Temple and Schur bounds for Fe₄ as a sulfide-bridged chain

Sites 1, 3, 4 are Fe²⁺ (s = 2); site 2 is Fe³⁺ (s = 5/2). H = Σ J Sᵢ·Sⱼ over 3 bonds (model values, cm⁻¹):
J = 250 on 1–2, 2–3
J = 170 on 3–4
Bound E(S), the lowest energy of total spin S, and find the ground state's spin.

Bounds are rounded outwards (lower ones down, upper ones up), and the squared elements w and the terms of Schur's sum are rounded up. Errors and differences come from the printed numbers.

With S(…) summing spins, H is H₀ = 250 S(1,3)·S₂ plus V = 170 S₃·S₄. If S(1,3) and S(1,2,3) have spins a and b, H₀ has Kambe's levels ε = −125 a(a+1) + 125 b(b+1) − 1093.75. Also 170 S₃·S₄ ≥ −170×2×(2 + 1) = −1020.

By Weyl, a sector's nth level is at least its nth ε − 1020; ρ is this bound for n = 2. Its first Kambe state has ⟨H⟩ = η ≥ E, where each bond of V adds J × projection factors × the dot product of the groups it joins. V's squared elements w to other states follow from 6j symbols, and only nonzero ones are listed. Temple gives E ≥ η − Σw/(ρ − η) if η < ρ. The Schur complement gives E ≥ L if L < ρ and Σ w/(ε − 1020 − L) ≤ η − L.

S = 1/2, 9 multiplets: (a, b) = (4, 3/2) at ε = −3125, (4, 5/2) at −2500, (3, 3/2) at −2125, (3, 5/2) at −1500, …
  η = −3125 + 170×(−9/2) = −3890, and ρ = −3520.
  To (4, 5/2) at −2500: w = 170²×1/2 = 14450
  To (3, 3/2) at −2125: w = 170²×243/140 < 50163
  To (3, 5/2) at −1500: w = 170²×1/70 < 412.9
  Temple: E ≥ −3890 − 65025.9/370 ≥ −4065.8.
  Schur: L = −3981.6 works, as 14450/461.6 + 50163/836.6 + 412.9/1461.6 ≤ 31.31 + 59.97 + 0.29 = 91.57 ≤ 91.6.

S = 3/2, 15 multiplets: (a, b) = (4, 3/2) at ε = −3125, (3, 1/2) at −2500, (4, 5/2) at −2500, (3, 3/2) at −2125, …
  η = −3125 + 170×(−3) = −3635, and ρ = −3520.
  To (3, 1/2) at −2500: w = 170²×27/14 < 55736
  To (4, 5/2) at −2500: w = 170²×7/4 = 50575
  To (3, 3/2) at −2125: w = 170²×27/35 < 22295
  To (3, 5/2) at −1500: w = 170²×1/20 = 1445
  Temple: E ≥ −3635 − 130051/115 ≥ −4765.9, worse than Weyl's −4145.
  Schur: L = −3926.3 works, as 55736/406.3 + 50575/406.3 + 22295/781.3 + 1445/1406.3 ≤ 137.18 + 124.48 + 28.54 + 1.03 = 291.23 ≤ 291.3.

S = 5/2, 18 multiplets: (a, b) = (4, 3/2) at ε = −3125, (3, 1/2) at −2500, (4, 5/2) at −2500, (3, 3/2) at −2125, …
  η = −3125 + 170×(−1/2) = −3210, and ρ = −3520.
  To (3, 1/2) at −2500: w = 170²×3 = 86700
  To (4, 5/2) at −2500: w = 170²×3 = 86700
  To (3, 3/2) at −2125: w = 170²×3/140 < 619.3
  To (3, 5/2) at −1500: w = 170²×3/35 < 2478
  Temple fails, as η ≥ ρ.
  Schur: L = −3810.3 works, as 86700/290.3 + 86700/290.3 + 619.3/665.3 + 2478/1290.3 ≤ 298.66 + 298.66 + 0.94 + 1.93 = 600.19 ≤ 600.3.

S = 7/2, 18 multiplets: (a, b) = (4, 3/2) at ε = −3125, (4, 5/2) at −2500, (3, 3/2) at −2125, (4, 7/2) at −1625, …
  η = −3125 + 170×3 = −2615, and ρ = −3520.
  To (4, 5/2) at −2500: w = 170²×3 = 86700
  To (3, 3/2) at −2125: w = 170²×27/35 < 22295
  To (3, 5/2) at −1500: w = 170²×3/35 < 2478
  Temple fails, as η ≥ ρ.
  Schur: L = −3611.6 works, as 86700/91.6 + 22295/466.6 + 2478/1091.6 ≤ 946.51 + 47.79 + 2.28 = 996.58 ≤ 996.6.

Diagonalization certifies −3942.527 ≤ E(1/2) ≤ −3942.526. Errors from that upper end, relative to η − E ≈ −3890 + 3942.526 = 52.526, with Schur and Ritz keeping the lowest Kambe states exactly:
  Weyl: ≥ −4145 (385%)
  Temple: ≥ −4065.8 (235%)
  1 state: ≥ −3981.6 (74%), ≤ −3890 (100%)
  2 states: ≥ −3963.8 (41%), ≤ −3909.7 (62%)
  3 states: ≥ −3944.6 (3.9%), ≤ −3938.8 (7.1%)
  5 states: ≥ −3942.608 (0.16%), ≤ −3942.32 (0.39%)
  8 states: ≥ −3942.528 (<0.01%), ≤ −3942.526 (<0.01%)
Second-order perturbation theory, −3890 − 14450/625 − 50163/1000 − 412.9/1625 ≈ −3963.5, is too low by 40% of η − E.

For other spins Weyl gives E(9/2) ≥ −3520 from (4, 5/2), E(11/2) ≥ −2645 from (4, 7/2), E(13/2) ≥ −1520 from (4, 9/2), and no less for the rest. So S = 1/2 is lowest, by between −3926.3 + 3942.526 = 16.226 and −3635 + 3942.527 = 307.527 cm⁻¹.